Bound states of a network with eight attractive vertices and four leads

The wires are BC, BD, CE, EH, FI, HK, JL of length 1; AB, EF, EG, GK, HJ, IJ of length 2. Half-infinite leads start at B, H (two of them) and I. A continuous ψ has the energy ∫ψ′² + Σαψ(vertex)², with α = −1 at A, C, D, F, G, H, I and K; α = 0 at B, E, J and L. Count the levels λ = −κ² below the continuum, and bound them.

Bounds on λ and κ are rounded outwards (lower ones down, upper ones up), and for the supersolution κ coth κℓ is rounded down and κ/sinh κℓ up. Percentages and factors come from the printed bounds, and are rounded up.

For given vertex values, named after the vertices, the least energy is approached with ψ linear on the wires and nearly constant on the leads:

−A²/2 + 5B²/2 + C² + 3E² + F²/2 + 3H²/2 + I²/2 + 2J² + K²/2 + L² − AB − 2BC − 2BD − 2CE − EF − EG − 2EH − 2FI − GK − HJ − 2HK − IJ − 2JL
= −(1/2)(A + B)² + (L − J)² + 3(B − C/3 − D/3)² − (1/3)(D + C)² + (C − E)² + (1/2)(F − E − 2I)² − (3/2)(I + 2E/3 + J/3)² + (7/6)(J + 2E/7 − 3H/7)² + (29/14)(E − 7G/29 − 12H/29)² − (7/58)(G + 12H/7 + 29K/7)² + (9/7)(H − K/9)² + (23/9)K².

With four negative squares, there are exactly four negative levels.

Cutting every wire at its midpoint lowers all levels, and forcing ψ = 0 at a vertex's neighbours raises the lowest. Either way, each attractive vertex is left at the centre of a star, whose κ solves one equation.

vertex | cut star | pinned star
A | κ[tanh(κ)] = 1, κ ≤ 1.2 | κ[coth(2κ)] = 1, κ ≥ 0.957
C | κ[2 tanh(κ/2)] = 1, κ ≤ 1.044 | unbound: Σ1/ℓ = 2 ≥ 1
D | κ[tanh(κ/2)] = 1, κ ≤ 1.544 | unbound: Σ1/ℓ = 1 ≥ 1
F, K | κ[tanh(κ/2) + tanh(κ)] = 1, κ ≤ 0.888 | unbound: Σ1/ℓ = 3/2 ≥ 1
G | κ[2 tanh(κ)] = 1, κ ≤ 0.772 | unbound: Σ1/ℓ = 1 ≥ 1
H | κ[2 + 2 tanh(κ/2) + tanh(κ)] = 1, κ ≤ 0.369 | unbound: Σ1/ℓ = 5/2 ≥ 1
I | κ[1 + tanh(κ/2) + tanh(κ)] = 1, κ ≤ 0.562 | unbound: Σ1/ℓ = 3/2 ≥ 1

So −2.39 ≤ λ₁ ≤ −0.915.

For given vertex values, the least energy plus κ²∫ψ² is a quadratic form. Its matrix Q has the diagonal α + κ×(leads) + Σκ coth κℓ and the off-diagonals −κ/sinh κℓ. At κ = 1.01, (κ coth κℓ, κ/sinh κℓ) is (1.318, 0.849) for ℓ = 1; (1.046, 0.273) for ℓ = 2. Rounded down and applied to (24, 4, 3, 11, 1, 1, 1, 1, 1, 1, 1, 1), Q gives

A: 0.046×24 − 0.273×4 = 0.012
B: 4.692×4 − 0.273×24 − 0.849×(3 + 11) = 0.33
C: 1.636×3 − 0.849×(4 + 1) = 0.663
D: 0.318×11 − 0.849×4 = 0.102
E: 4.728×1 − 0.849×(3 + 1) − 0.273×(1 + 1) = 0.786
F: 1.364×1 − 0.273×1 − 0.849×1 = 0.242
G: 1.092×1 − 0.273×(1 + 1) = 0.546
H: 4.702×1 − 0.849×(1 + 1) − 0.273×1 = 2.731
I: 2.374×1 − 0.849×1 − 0.273×1 = 1.252
J: 3.410×1 − 0.273×(1 + 1) − 0.849×1 = 2.015
K: 1.364×1 − 0.273×1 − 0.849×1 = 0.242
L: 1.318×1 − 0.849×1 = 0.469

Such a positive vector with no negative row (a supersolution) makes Q positive semidefinite, so λ₁ ≥ −1.0201. In general Q has one negative pivot for each level below −κ². Take the pivots from A to L.

At κ = 1.004 they are 0.041, 2.83, 1.38, 0.013, 2.27, 1.32, 1.05, 4.34, 1.81, 3.34, 1.11, 1.10, and at 1.003 the negative one is E's −0.23, so −1.0081 ≤ λ₁ ≤ −1.0060.
At κ = 0.786 they are −0.143, 4.85, 1.23, 0.0063, 1.02, 0.940, 0.585, 2.73, 0.905, 2.70, 0.344, 0.879, and at 0.785 the negative ones are A's −0.14 and K's −4.0, so −0.6178 ≤ λ₂ ≤ −0.6162.
At κ = 0.618 they are −0.268, 4.17, 1.04, −0.130, 3.14, 0.807, 0.412, 2.88, 0.366, 2.07, 0.026, 0.131, and at 0.617 the negative ones are A's −0.27, D's −0.13 and L's −0.071, so −0.3820 ≤ λ₃ ≤ −0.3806.
At κ = 0.527 they are −0.327, 3.92, 0.949, −0.199, 2.84, 0.702, 0.279, 2.48, −0.057, 6.07, 0.083, 0.047, and at 0.526 the negative ones are A's −0.33, D's −0.20, I's −0.062 and L's −0.13, so −0.2778 ≤ λ₄ ≤ −0.2766.

Against those upper bounds, κ² of the deepest cut stars overstates the binding energies by at most a factor of 2.4, a factor of 2.4, a factor of 2.9 and a factor of 2.9, and the supersolution, with κ set just above the numerical ground state's, overstates the first by at most 1.5%.

With R the inverse of the zero-energy form's matrix, changing one α by −1/Rᵥᵥ makes that form singular, and a level passes through zero.

vertex | α | Rᵥᵥ | the count becomes
A | −1 | −2 | 3 for α ≥ −1/2
B | 0 | 0 | 4 for every α
C | −1 | 32/23 | 5 for α < −55/32 ≈ −1.72
D | −1 | −37/23 | 3 for α ≥ −14/37 ≈ −0.378
E | 0 | 9/23 | 5 for α < −23/9 ≈ −2.56
F | −1 | −5/23 | 3 for α ≥ 18/5
G | −1 | 31/23 | 5 for α < −54/31 ≈ −1.74
H | −1 | 18/23 | 5 for α < −41/18 ≈ −2.28
I | −1 | −10/23 | 3 for α ≥ 13/10 ≈ 1.30
J | 0 | 24/23 | 5 for α < −23/24 ≈ −0.958
K | −1 | 9/23 | 5 for α < −32/9 ≈ −3.56
L | 0 | 47/23 | 5 for α < −23/47 ≈ −0.489